A sum of squares for the transverse-field Ising model on a graph of eight sites and eleven bonds

Each site has a spin ½ with Pauli matrices X, Y, Z, and a string is a product of these. Enclose the lowest eigenvalue E₀ of
  (a) H = −3Z₁Z₂ − 3Z₁Z₃ − 3Z₂Z₃ − 3Z₂Z₄ − 3Z₃Z₅ − 3Z₄Z₅ − 3Z₄Z₆ − 3Z₅Z₇ − 3Z₆Z₇ − 3Z₆Z₈ − 3Z₇Z₈ − 2X₁ − 2X₂ − 2X₃ − 2X₄ − 2X₅ − 2X₆ − 2X₇ − 2X₈
  (b) H = −Z₁Z₂ − Z₁Z₃ − 2Z₂Z₃ − 3Z₂Z₄ − 3Z₃Z₅ − 2Z₄Z₅ − 3Z₄Z₆ − 3Z₅Z₇ − 2Z₆Z₇ − Z₆Z₈ − Z₇Z₈ − X₁ − X₂ − X₃ − X₄ − X₅ − X₆ − X₇ − X₈

Bounds are rounded outwards (lower ones down, upper ones up). Unless stated otherwise, percentages come from the rounded numbers as printed.

(a) Giving each term its own lowest eigenvalue, E₀ ≥ −49. The aim is to write the energy as a constant plus squares A†A, whose means cannot be negative. H is unchanged by the site permutations (1 8)(2 6)(3 7) and (2 3)(4 5)(6 7). Average the ground state over the group that these generate, and write ≃ between operators that then have equal means. Then H ≃ −12Z₁Z₂ − 6Z₂Z₃ − 12Z₂Z₄ − 3Z₄Z₅ − 4X₁ − 8X₂ − 4X₄. In A†A, two strings with real coefficients leave a cross term only if they commute, and a relative factor i reverses that. Take
  A₁ = 5 − 3Z₂Z₃ − 2X₁ − X₃ − 2iY₁Z₂
    A₁†A₁ = 43 − 30Z₂Z₃ − 20X₁ − 10X₃ + 12X₁Z₂Z₃ + 4X₁X₃ − 8Z₁Z₂ ≃ 43 − 30Z₂Z₃ − 20X₁ − 10X₂ + 12X₁Z₂Z₃ + 4X₁X₂ − 8Z₁Z₂
  A₂ = 5 − 2Z₃Z₅ − Z₄Z₅ − 2X₅ − 2Z₁Z₅
    A₂² = 38 − 20Z₃Z₅ − 10Z₄Z₅ − 20X₅ − 20Z₁Z₅ + 4Z₃Z₄ + 8Z₁Z₃ + 4Z₁Z₄ ≃ 38 − 20Z₂Z₄ − 10Z₄Z₅ − 20X₄ − 16Z₁Z₄ + 4Z₂Z₅ + 8Z₁Z₂
  A₃ = 10 − 6Z₁Z₂ − 4Z₂Z₄ − 3X₂ + 2iY₁Z₃ − 2iZ₁Y₃ + 2iY₃Z₅
    A₃†A₃ = 173 − 120Z₁Z₂ − 80Z₂Z₄ − 60X₂ + 48Z₁Z₄ − 24X₁Z₂Z₃ − 8X₁X₃ − 8Z₁Z₅ ≃ 173 − 120Z₁Z₂ − 80Z₂Z₄ − 60X₂ + 40Z₁Z₄ − 24X₁Z₂Z₃ − 8X₁X₂
Let W = 2A₁†A₁ + 2A₂² + A₃†A₃, and compare it with the energy term by term:
operator | coefficient in W | in 10H
Z₁Z₂ | 2·(−8) + 2·8 − 120 = −120 | −120
Z₂Z₃ | 2·(−30) = −60 | −60
Z₂Z₄ | 2·(−20) − 80 = −120 | −120
Z₄Z₅ | 2·(−10) = −20 | −30
X₁ | 2·(−20) = −40 | −40
X₂ | 2·(−10) − 60 = −80 | −80
X₄ | 2·(−20) = −40 | −40
X₁Z₂Z₃ | 2·12 − 24 = 0 | 0
X₁X₂ | 2·4 − 8 = 0 | 0
Z₁Z₄ | 2·(−16) + 40 = 8 | 0
Z₂Z₅ | 2·4 = 8 | 0
1 | 2·43 + 2·38 + 173 = 335 | 0
So 10H ≃ W − 335 − 10Z₄Z₅ − 8Z₁Z₄ − 8Z₂Z₅. As ⟨W⟩ ≥ 0 and no string's mean exceeds 1 in size, E₀ ≥ (−335 − 10 − 8 − 8)/10 = −361/10 = −36.1.

For an upper bound, take these blocks side by side (unnormalized, with Z = 1 on ↑):
  |↑↓⟩ + |↓↑⟩ + 7|↓↓⟩ on sites 1 and 3, with ⟨X₁⟩ = ⟨X₃⟩ = 14/51, ⟨Z₁⟩ = ⟨Z₃⟩ = −49/51, ⟨Z₁Z₃⟩ = 47/51
  |↑↓⟩ + |↓↑⟩ + 7|↓↓⟩ on sites 2 and 4, with ⟨X₂⟩ = ⟨X₄⟩ = 14/51, ⟨Z₂⟩ = ⟨Z₄⟩ = −49/51, ⟨Z₂Z₄⟩ = 47/51
  |↑↓⟩ + |↓↑⟩ + 7|↓↓⟩ on sites 5 and 7, with ⟨X₅⟩ = ⟨X₇⟩ = 14/51, ⟨Z₅⟩ = ⟨Z₇⟩ = −49/51, ⟨Z₅Z₇⟩ = 47/51
  |↑↓⟩ + |↓↑⟩ + 7|↓↓⟩ on sites 6 and 8, with ⟨X₆⟩ = ⟨X₈⟩ = 14/51, ⟨Z₆⟩ = ⟨Z₈⟩ = −49/51, ⟨Z₆Z₈⟩ = 47/51
A term's mean is the product of its parts' means in the blocks. This gives ⟨H⟩ = −3·(−49/51)·(−49/51) − 3·(47/51) − 3·(−49/51)·(−49/51) − 3·(47/51) − 3·(−49/51)·(−49/51) − 3·(−49/51)·(−49/51) − 3·(−49/51)·(−49/51) − 3·(47/51) − 3·(−49/51)·(−49/51) − 3·(47/51) − 3·(−49/51)·(−49/51) − 2·(14/51) − 2·(14/51) − 2·(14/51) − 2·(14/51) − 2·(14/51) − 2·(14/51) − 2·(14/51) − 2·(14/51) ≤ −34.8362.

Hence −36.1 ≤ E₀ ≤ −34.8362, a gap of 3.6% of the trial energy's depth below the spectrum's mean (at 0). Numerically (uncertified) E₀ ≈ −35.0150, so the lower bound has 86% of the slack. Of the unrounded lower bound's slack in the ground state, in shares rounded to add up, the squares in turn hold 43%, 27%, 15%, and the leftover terms 15%.

(b) Term by term, E₀ ≥ −30. Average as before. Then H ≃ −4Z₁Z₂ − 4Z₂Z₃ − 12Z₂Z₄ − 2Z₄Z₅ − 2X₁ − 4X₂ − 2X₄. Take
  A₁ = 6 − 3Z₅Z₇ − 3Z₆Z₇ − 2X₇
    A₁² = 58 − 36Z₅Z₇ − 36Z₆Z₇ − 24X₇ + 18Z₅Z₆ ≃ 58 − 36Z₂Z₄ − 36Z₂Z₃ − 24X₂ + 18Z₂Z₅
  A₂ = 6 − 3Z₃Z₅ − Z₄Z₅ − X₅ − 2Z₂Z₅
    A₂² = 51 − 36Z₃Z₅ − 12Z₄Z₅ − 12X₅ − 24Z₂Z₅ + 6Z₃Z₄ + 12Z₂Z₃ + 4Z₂Z₄ ≃ 51 − 32Z₂Z₄ − 12Z₄Z₅ − 12X₄ − 18Z₂Z₅ + 12Z₂Z₃
  A₃ = 2 − 2Z₁Z₃ − X₁
    A₃² = 9 − 8Z₁Z₃ − 4X₁ ≃ 9 − 8Z₁Z₂ − 4X₁
Let W = A₁² + A₂² + 3A₃²:
operator | in W | in 6H
Z₁Z₂ | 3·(−8) = −24 | −24
Z₂Z₃ | −36 + 12 = −24 | −24
Z₂Z₄ | −36 − 32 = −68 | −72
Z₄Z₅ | −12 | −12
X₁ | 3·(−4) = −12 | −12
X₂ | −24 | −24
X₄ | −12 | −12
Z₂Z₅ | 18 − 18 = 0 | 0
1 | 58 + 51 + 3·9 = 136 | 0
So 6H ≃ W − 136 − 4Z₂Z₄. Thus E₀ ≥ (−136 − 4)/6 = −70/3 ≥ −23.3334.

For an upper bound, take these blocks side by side:
  |↑⟩ + 4|↓⟩ on site 1, with ⟨X₁⟩ = 8/17, ⟨Z₁⟩ = −15/17
  |↑↓↓⟩ + |↓↓↑⟩ + 7|↓↓↓⟩ on sites 2, 4 and 6, with ⟨X₂⟩ = ⟨X₆⟩ = 14/51, ⟨Z₂⟩ = ⟨Z₆⟩ = −49/51, ⟨X₄⟩ = 0, ⟨Z₄⟩ = −1, ⟨Z₂Z₄⟩ = ⟨Z₄Z₆⟩ = 49/51
  |↑↓↓⟩ + |↓↓↑⟩ + 7|↓↓↓⟩ on sites 3, 5 and 7, with ⟨X₃⟩ = ⟨X₇⟩ = 14/51, ⟨Z₃⟩ = ⟨Z₇⟩ = −49/51, ⟨X₅⟩ = 0, ⟨Z₅⟩ = −1, ⟨Z₃Z₅⟩ = ⟨Z₅Z₇⟩ = 49/51
  |↑⟩ + 4|↓⟩ on site 8, with ⟨X₈⟩ = 8/17, ⟨Z₈⟩ = −15/17
This gives ⟨H⟩ = −(−15/17)·(−49/51) − (−15/17)·(−49/51) − 2·(−49/51)·(−49/51) − 3·(49/51) − 3·(49/51) − 2·(−1)·(−1) − 3·(49/51) − 3·(49/51) − 2·(−49/51)·(−49/51) − (−49/51)·(−15/17) − (−49/51)·(−15/17) − 8/17 − 14/51 − 14/51 − 14/51 − 14/51 − 8/17 ≤ −22.6520.

Hence −23.3334 ≤ E₀ ≤ −22.6520, a gap of 3.0% of the trial energy's depth below the spectrum's mean (at 0). Numerically E₀ ≈ −22.9395, so the lower bound has 58% of the slack. The squares hold 57%, 19%, 20%, and the leftover terms 4%.